Lower bounds from spin-reflection positivity for a 12-site piece of the square lattice in the Hubbard model

The sites, with one orbital each, lie on a square grid:

     1
 2   3   4   5
     6   7   8   9  10
                11  12

The 14 nearest-neighbour bonds are 2–3–4–5, 6–7–8–9–10, 11–12, 1–3, 3–6, 4–7, 5–8, 9–11 and 10–12. The Hamiltonian is H = −Σ tᵢⱼhᵢⱼ + U Σ nᵢ↑nᵢ↓, where hᵢⱼ = Σσ (c†ᵢσ cⱼσ + h.c.) hops along a bond. The hopping tᵢⱼ is 0.5 on 3–6, and 1 on the other bonds, with U = 4.

E(M) is the lowest energy of this finite lattice model with 12 electrons and Sᶻ = M, that is, with total spin at least M. We certify these energies and the spin gap.

Bounds are rounded outwards (lower ones down, upper ones up), unless marked ≈. Differences and percentages come from the printed numbers.

Sites 1, 2, 4, 6, 8, 10 and 11 form one sublattice, against five in the other, and we start from half the difference, M = 1. Exchange particles and holes for the down spins, with a sign on one sublattice. A state becomes a 792×792 matrix W, indexed by the occupations a of seven up electrons and b of seven down holes. H acts as L(W) = TW + WT + D∘W, where T is the spinless hopping, ∘ multiplies entries, and D(a, b) = 28 − 4a·b. The cross term is minus a Gram matrix.

Replacing a Hermitian W by |W| can't raise that term and changes no other, so some lowest state has W₀ ⪰ 0 (Lieb). If W ≻ 0 and L(W) ⪰ eW, then E(1) tr(W₀W) = tr(W₀L(W)) ≥ e tr(W₀W). This matrix form of Barta's bound needs only 792×792 factorizations for 627,264 amplitudes. The one-electron levels are ±2.527, ±2.061, ±1.414, ±0.674, ±0.403 and 0 (twice). W = 1 has L(W) = 2T, so the lowest seven give e ≈ 2×(−7.079) = −14.158. The best determinant found gives −5.81500 and a converged Lanczos vector −6.73487. Errors below are measured from the latter, as shares of the correlation energy between the two, 0.91987.

The matrix exp(−βT) is a projected spin-density-wave state, and multiplying its entries by exp(−gD), a Gutzwiller factor, keeps it positive. With tr W² = 1 and δ = 10⁻⁷ added to the diagonal, the largest e and the Rayleigh quotient bracket E(1) (a dash is below −100):

β | g = 0 | g = 0.05 | g = 0.1 | g = 0.2 | g = 0.3
0.3 | [−8.7, −5.2] | [−9.3, −4.8] | [−10.0, −4.2] | [−11.1, −3.1] | [−11.9, −2.2]
0.5 | [−24, −5.94] | [−8.4, −5.92] | [−8.4, −5.6] | [−9.7, −4.5] | [−10.9, −3.4]
0.7 | [−72, −5.7] | [−18, −6.15] | [−7.70, −6.18] | [−8.8, −5.4] | [−10.1, −4.2]
1.5 | [–, −4.3] | [−49, −5.4] | [−18, −6.16] | [−9.0, −6.34] | [−9.3, −5.4]
3 | [–, −3.4] | [−66, −4.8] | [−29, −5.7] | [−15.2, −6.32] | [−13.4, −5.6]
10 | [–, −3.1] | [–, −4.5] | [–, −5.4] | [−79, −6.16] | [−57, −5.6]

The best lower bound here, at β = 0.7 and g = 0.1, errs by 105%, and the best upper bound, at β = 1.5 and g = 0.2, by 43%. Lanczos vectors grown from W = 1 needn't be positive, so δ is tuned for their lower bounds.

steps | least eigenvalue of W | δ | E(1) ≥ | error | E(1) ≤ | error
4 | −0.02 | 0.03 | −8.79 | 223% | −5.788 | 103%
8 | −0.006 | 0.03 | −8.45 | 186% | −6.481 | 28%
12 | −0.009 | 0.1 | −11.01 | 465% | −6.643 | 10%
16 | −0.006 | 0.1 | −11.45 | 513% | −6.712 | 2.5%
24 | −10⁻⁴ | 0.003 | −9.24 | 272% | −6.73435 | 0.057%
32 | −3×10⁻⁵ | 0.001 | −7.98 | 135% | −6.73486 | 0.0011%

After 120 Lanczos steps, W's eigenvalues begin 0.694, 0.294, 0.277, 0.216 and 0.174. With δ = 10⁻⁹ it proves −6.73489 ≤ E(1) ≤ −6.73487, in 6.2 s. Other sectors go the same way.

M | size of W | free electrons | E(M) ≥ | E(M) ≤ | E(M) − E(M − 1)
0 | 924 | −14.158 | −6.7349 | −6.7348 | –
1 | 792 | −14.158 | −6.7349 | −6.7348 | [−0.0001, 0.0001]
2 | 495 | −13.352 | −6.3123 | −6.3122 | [0.4225, 0.4227]
3 | 220 | −12.004 | −5.6810 | −5.6809 | [0.6312, 0.6314]
4 | 66 | −9.176 | −4.2995 | −4.2994 | [1.3814, 1.3816]
5 | 12 | −5.054 | −2.3619 | −2.3618 | [1.9375, 1.9377]
6 | 1 | 0.000 | 0.0000 | 0.0000 | [2.3618, 2.3619]

So E(1) belongs to a triplet, no state lies more than 0.0001 below it, and the lowest state of higher spin is 0.4225 to 0.4227 above it, against 0.806 for free electrons.